Three proposed lower bounds for one electron and charges 2 and 3/4 at R = 0.3

In atomic units and in the continuum, h = −∇²/2 − 2/r₁ − 3/(4r₂), with the centres fixed 0.3 apart. E is its lowest level.
Test these claims.
(a) By Teller's theorem the total energy, with the repulsion (3/2)/0.3, is at least that of the separated parts, so E ≥ −2 − (3/2)/0.3.
(b) Each centre binds the electron by at most its own 1s energy, so E ≥ −2 − 9/32.
(c) The first atom has at least −2, and by Newton's theorem its cloud feels at most (3/4)/0.3 from the other centre, so E ≥ −2 − (3/4)/0.3.

Final and intermediate bounds are rounded outwards (lower ones down, upper ones up), with their coefficients and those of P rounded in the safe direction. The gap comes from the printed bounds.

1. A bound that holds. Put ξ = (r₁ + r₂)/0.3, η = (r₂ − r₁)/0.3, x = (1 − η)/2 and ψ = (ξ + c)^σ·e^(βη − pξ)P(x), with σ = 0.825/(2p) − 1. Then hψ/ψ + 2p²/0.3² = (GP/P − f)/(2r₁r₂), where y = 1/(ξ + c),
f = σ[2pc + σ + 1 − 2(p(c² − 1) + cσ)y + (σ − 1)(c² − 1)y²] and GP = x(1 − x)(4(p² − β²)P + 4βP′ − P″) + (1 − 2x)((2β − 0.375)P − P′).
By Barta's inequality, P > 0 and GP ≥ P·max f prove that h is at least −2p²/R², with R the distance between the centres. P comes from the power series, and a polynomial is nonnegative on [0, 1] if its coefficients' running sums are.
At p = 0.396, σ = 0.825/0.792 − 1 ≈ 0.041667, and c = 0.97 gives f ≤ 0.0755 − 0.0014y + 0.0024y² ≤ 0.0755 for 0 < y ≤ 1/1.97.
With β = 0.15, P = 1 − 0.151x + 0.079x² has GP − 0.0755P = 0.0005 + 0.0013895x + 0.006469636x² + 0.04062072x³ − 0.042443856x⁴, with running sums 0.0005, 0.0018895, 0.008359136, 0.048979856, 0.006536.
So E ≥ −2·0.396²/0.3² ≥ −3.485.

2. A trial state. Take e^(−0.39ξ)Y with Y = 1 + 0.2η + 0.04η². The volume element is (ξ² − η²)dξ dη. So for charges Z₁ and Z₂ and a decay rate w in ξ, ⟨h⟩ = 2⟨w²(ξ² − 1) + (1 − η²)Y′²/Y² − R(Z₁ + Z₂)ξ − R(Z₁ − Z₂)η⟩/(R²⟨ξ² − η²⟩), with separate averages over ξ and η. The weight e^(−0.78ξ) on ξ > 1 gives ⟨ξ⟩ = 89/39 and ⟨ξ²⟩ = 10421/1521. Also
Y² = 1 + 0.4η + 0.12η² + 0.016η³ + 0.0016η⁴ and (1 − η²)Y′² = 0.04 + 0.032η − 0.0336η² − 0.032η³ − 0.0064η⁴.
The weight Y² has mean 1.04032 on |η| < 1, and gives ⟨η⟩ = 1280/9753, ⟨η²⟩ = 23465/68271 and ⟨(1 − η²)Y′²/Y²⟩ = 86/3251. So
⟨h⟩ ≈ 2(0.39²·5.8514 + 0.026453 − 0.825·2.2821 − 0.375·0.13124)/(0.3²(6.8514 − 0.34370)), and ⟨h⟩ ≤ −3.467.

3. The claims.
(a) comes to −7. That's true, as E ≥ −3.485, but the argument fails. Teller's theorem is about the Thomas–Fermi functional, not the Schrödinger equation.
(b) comes to −2.282 (rounded down), and is false: the trial state lies at least 1.185 below it. Each 1s energy uses the whole kinetic energy, and h has it only once.
(c) comes to −4.5. That's true, as E ≥ −3.485, but the argument fails. Newton's theorem needs a spherical cloud, and the electron can move towards the other centre.

Result: −3.485 ≤ E ≤ −3.467. The gap is 0.52% of the trial state's total binding, 3.467.